Electron capture from He⁺ (n = 2) into Mn²⁴⁺ (n = 16)

An electron in ℝ³ has H = −½Δ − 25/r_A − 2/r_B in atomic units, with A and B fixed R apart. In ξ = (r_A+r_B)/R and η = (r_B−r_A)/R, the level 16uπ of MnHe²⁶⁺ has axial angular momentum m = 1, no node in ξ and 14 nodes in η, and 17vπ has one more in η (the names are those of the united atom). How close do their energies E come for 25 ≤ R ≤ 35?

Bounds are rounded outwards (lower ones down, upper ones up). Percentages and the tables' bounds on the gap come from the printed numbers.

A's n = 16 parabolic state with n₁ = 0, n₂ = 14 has E ≈ −1.221 − 2/R − 672/(25R²) − 377.2/R³, and B's n = 2 state with n₂ = 0 has E ≈ −1/2 − 25/R + 75/(2R³). To order 1/R these uncertified curves meet at 23/(369/512) = 31.9, and with all their terms at 30.0. Their combinations have 14 + 0 = 14 or 15 nodes in η.

With E = −2p²/R², 2r_Ar_B(H−E) is the sum of X = −∂(ξ²−1)∂ + 1/(ξ²−1) + p²(ξ²−1) − 27Rξ on ξ > 1 and Y = −∂(1−η²)∂ + 1/(1−η²) + p²(1−η²) − 23Rη on |η| < 1. Both levels use X's lowest eigenvalue α, with Y's 15th or 16th β. Those never coincide, so 16uπ and 17vπ can't cross. As α + β grows with p and vanishes at a level, the level is above a trial energy exactly when α + β > 0 there. On Laguerre and Legendre series, X and Y are diagonal plus a sum of squares. Dropping the squares beyond a cut gives exact floors under α and β, and zeroing the coefficients beyond it gives ceilings.
At R = 29.53 and p = 24.26, 16uπ has α ≤ −737.64 and β ≤ 737.58, so α + β ≤ −0.06, and 17vπ has α ≥ −737.7 and β ≥ 737.9, so α + β ≥ 0.2. In Y, 588.5(1−η²) − 679.2η crests at η = −0.58 with the value 784.5, 46.9 above 16uπ's β ≈ 737.6, so the electron has to tunnel from B to A.

At 29.53, cuts at N Laguerre and L Legendre terms give:
N | L | 16uπ | 17vπ | apart by at least | time
3 | 30 | [−3.01, −1.33] | [−2.49, −1.21] | overlap | 20 ms
3 | 33 | [−1.94, −1.34] | [−1.69, −1.28] | overlap | 20 ms
4 | 36 | [−1.54, −1.34] | [−1.38, −1.32] | overlap | 20 ms
4 | 39 | [−1.3585, −1.3496] | [−1.3501, −1.3467] | overlap | 30 ms
4 | 42 | [−1.35075, −1.35013] | [−1.34928, −1.34865] | 0.00085 | 30 ms
5 | 46 | [−1.35019, −1.35018] | [−1.34871, −1.34870] | 0.00147 | 30 ms

From 25 to 35 the two trade places. The last column has each one's probability (uncertified) of being on B's side of the crest in Y's potential.
R | 16uπ | 17vπ | gap ≤ | on B
25 | [−1.507, −1.506] | [−1.409, −1.408] | 0.099 | 0.98, 0.06
29.4 | [−1.3535, −1.3534] | [−1.3504, −1.3503] | 0.0032 | 0.92, 0.08
29.48 | [−1.3514, −1.3513] | [−1.3495, −1.3494] | 0.0020 | 0.77, 0.23
29.53 | [−1.350184, −1.350183] | [−1.348703, −1.348702] | 0.00149 | 0.49, 0.51
29.6 | [−1.3492, −1.3491] | [−1.3472, −1.3471] | 0.0021 | 0.14, 0.86
29.7 | [−1.3482, −1.3481] | [−1.3444, −1.3443] | 0.0039 | 0.03, 0.97
35 | [−1.316, −1.315] | [−1.216, −1.215] | 0.11 | <0.01, >0.99

A table says nothing between its rows, but the product RE falls as R grows, by the virial theorem. So on a stretch [x, y] the gap is at least (y × 17vπ's floor at y − x × 16uπ's ceiling at x)/y. For instance,
on [32.7, 35], (32.7×1.326 − 35×1.216)/35 ≥ 0.0228;
on [31.4, 32.7], (31.4×1.335 − 32.7×1.267)/32.7 ≥ 0.0149;
on [30.6, 31.4], (30.6×1.34 − 31.4×1.299)/31.4 ≥ 0.00685;
on [29.54, 29.554], (29.54×1.34999 − 29.554×1.34822)/29.554 ≥ 0.00113;
on [29.526, 29.54], (29.526×1.35026 − 29.54×1.34851)/29.54 ≥ 0.00111;
on [29.512, 29.526], (29.512×1.35055 − 29.526×1.34878)/29.526 ≥ 0.00112;
on [26.1, 27.76], (26.1×1.463 − 27.76×1.368)/27.76 ≥ 0.00751;
on [25, 26.1], (25×1.506 − 26.1×1.39)/26.1 ≥ 0.0525.
24 stretches prove a gap of at least 0.00100, 37 stretches (1.6 s) prove 0.00135, and 76 stretches (3.2 s) prove 0.00146. So the least gap is in [0.00146, 0.00149], which fixes it to 2.1%; its top end is 0.30% of He⁺'s n = 2 binding energy.

The slopes of the two series differ by 23/R² − 53.8/R³ − 1244/R⁴ = 0.0227 at R = 29.5. With that, Landau–Zener theory (no bound) gives even odds of capture in one passage at the radial speed π(0.00149)²/(2 ln 2 × 0.0227) = 0.00022.